A two-dimensional donor in a three-quarter disc: local-energy bounds

In effective atomic units, H = −½∇² − 2/r acts in the 2D continuum region r < 3, 0 < φ < 3π/2, with ψ = 0 at r = 3 and ψ = 0 on the flat part of the boundary. The wave function is regular at r = 0. Bound E, the lowest level with the angular factor sin(2φ/3), from both sides. Levels are counted within that sector.

Bounds, including intermediate ones, are rounded outwards (lower ones down, upper ones up). Gaps and shortfalls come from the printed numbers.

Removing the wall at r = 3 lowers every level, to the Coulomb level n = 2/3 + 1/2 = 7/6, so E ≥ −2²/(2·(7/6)²) ≥ −1.470. The tangent 2/r ≤ (2/9)/r² + 9/2 turns the empty cavity's Bessel order 2/3 into 0. That function's first positive zero exceeds 2.404, so E ≥ 2.404²/18 − 9/2 ≥ −4.179.

The angular factor is an eigenfunction of the angular Laplacian with eigenvalue −4/9. Put r = 3x and write the radial function as r^(2/3) f(x). On 0 < x < 1,
  Hf = [−3x f″ − 7f′ − 36f]/(54x).
The boundary condition is f(1) = 0. If f > 0 inside, E lies between the extremes of the local energy e = Hf/f (Barta). For e to stay finite, f needs f′(0) = −(36/7)f(0) (the cusp) and f″(1) = −(7/3)f′(1).

For f = a₀ + a₁x + a₂x² + a₃x³ that means 36a₀ + 7a₁ = 0, a₀ + a₁ + a₂ + a₃ = 0 and 7a₁ + 20a₂ + 39a₃ = 0, so f = 133 − 684x + 879x² − 328x³ = (1 − x)(133 − 551x + 328x²). It has a zero between 0 and 1/2, since f(1/2) = −121/4, and gives no bound.

Degree 6 allows:
  f = (1 − x)(126 − 522x + 1009x² − 1049x³ + 566x⁴ − 124x⁵) = 126 − 648x + 1531x² − 2058x³ + 1615x⁴ − 690x⁵ + 124x⁶,
  f′ = −648 + 3062x − 6174x² + 6460x³ − 3450x⁴ + 744x⁵,
  f″ = 3062 − 12348x + 19380x² − 13800x³ + 3720x⁴,
  54x·Hf = −7292x + 25146x² − 29272x³ + 7410x⁴ + 8472x⁵ − 4464x⁶,
  e = (−3646 + 8927x − 5709x² − 2004x³ + 2232x⁴)/(3402 − 14094x + 27243x² − 28323x³ + 15282x⁴ − 3348x⁵).
Expand both polynomials in x^j(1 − x)^(5 − j):
j | numerator | denominator | ratio
0 | −3646 | 3402 | −1.07
1 | −9303 | 2916 | −3.19
2 | −6461 | 4887 | −1.32
3 | −2029 | 2862 | −0.71
4 | −1425 | 999 | −1.43
5 | −200 | 162 | −1.23
The denominators are positive, so f has no other zero and e is a weighted mean of the ratios. Rows 1 and 3, rounded outwards, prove −3.20 ≤ E ≤ −0.70. Subdivision sharpens that to −1.59 ≤ E ≤ −1.07, with e least near x = 0.38.

Degree 8 does better:
  f = (1 − x)(133 − 551x + 1172x² − 1584x³ + 1424x⁴ − 826x⁵ + 280x⁶ − 42x⁷) = 133 − 684x + 1723x² − 2756x³ + 3008x⁴ − 2250x⁵ + 1106x⁶ − 322x⁷ + 42x⁸,
  f′ = −684 + 3446x − 8268x² + 12032x³ − 11250x⁴ + 6636x⁵ − 2254x⁶ + 336x⁷,
  f″ = 3446 − 16536x + 36096x² − 45000x³ + 33180x⁴ − 13524x⁵ + 2352x⁶,
  54x·Hf = −9836x + 45456x² − 93296x³ + 105462x⁴ − 64992x⁵ + 16534x⁶ + 2184x⁷ − 1512x⁸,
  e = (−4918 + 17810x − 28838x² + 23893x³ − 8603x⁴ − 336x⁵ + 756x⁶)/(3591 − 14877x + 31644x² − 42768x³ + 38448x⁴ − 22302x⁵ + 7560x⁶ − 1134x⁷).
Expand both polynomials in x^j(1 − x)^(7 − j):
j | numerator | denominator | ratio
0 | −4918 | 3591 | −1.370
1 | −16616 | 10260 | −1.619
2 | −25256 | 17793 | −1.419
3 | −25277 | 17982 | −1.406
4 | −17341 | 11961 | −1.450
5 | −7295 | 5130 | −1.422
6 | −1909 | 1323 | −1.443
7 | −236 | 162 | −1.457
Rows 1 and 0, rounded outwards, prove −1.620 ≤ E ≤ −1.369. Subdivision sharpens that to −1.473 ≤ E ≤ −1.369, with e least near x = 0.29.

The next level in the sector is Δ ≈ 1.79 higher. Polynomials fitted to flatten e about a numerical solution's energy, checked exactly, give:
degree | lower | upper | gap/Δ | seconds
5 | −2.1 | −0.6 | 0.84 | 0.007
7 | −1.485 | −1.416 | 0.039 | 0.01
9 | −1.4579 | −1.4556 | 0.0013 | 0.01
11 | −1.456748 | −1.456710 | 2.1e-5 | 0.02
14 | −1.456729366 | −1.456729321 | 2.5e-8 | 0.03

At E ≈ −1.4567 the eigenfunction's series begins 1 − 5.14x + 13.2x² − 22.5x³ + 28.9x⁴ − 29.6x⁵, and f/133 begins 1 − 5.14x + 13.0x² − 20.7x³ + 22.6x⁴ − 16.9x⁵. The printed f of degree 8 has ⟨r⟩ ≈ 0.9299, against 0.9287 for the eigenfunction (both uncertified). Its bounds are 0.058 Δ apart, while its mean energy is only 2.0e-5 Δ above E (from unrounded values). The comparison bounds fall short of the best upper bound by 0.0074 Δ (free atom) and 1.5 Δ (inverse-square tangent).

The sector's lowest level of H + gr² is concave in g, with slope ⟨r²⟩. Local-energy bounds put it above −1.4556418 at g = 0.001, above −1.4578183 at g = −0.001 and below −1.4567293 at g = 0. The two chords give 1.0875 ≤ ⟨r²⟩ ≤ 1.0890.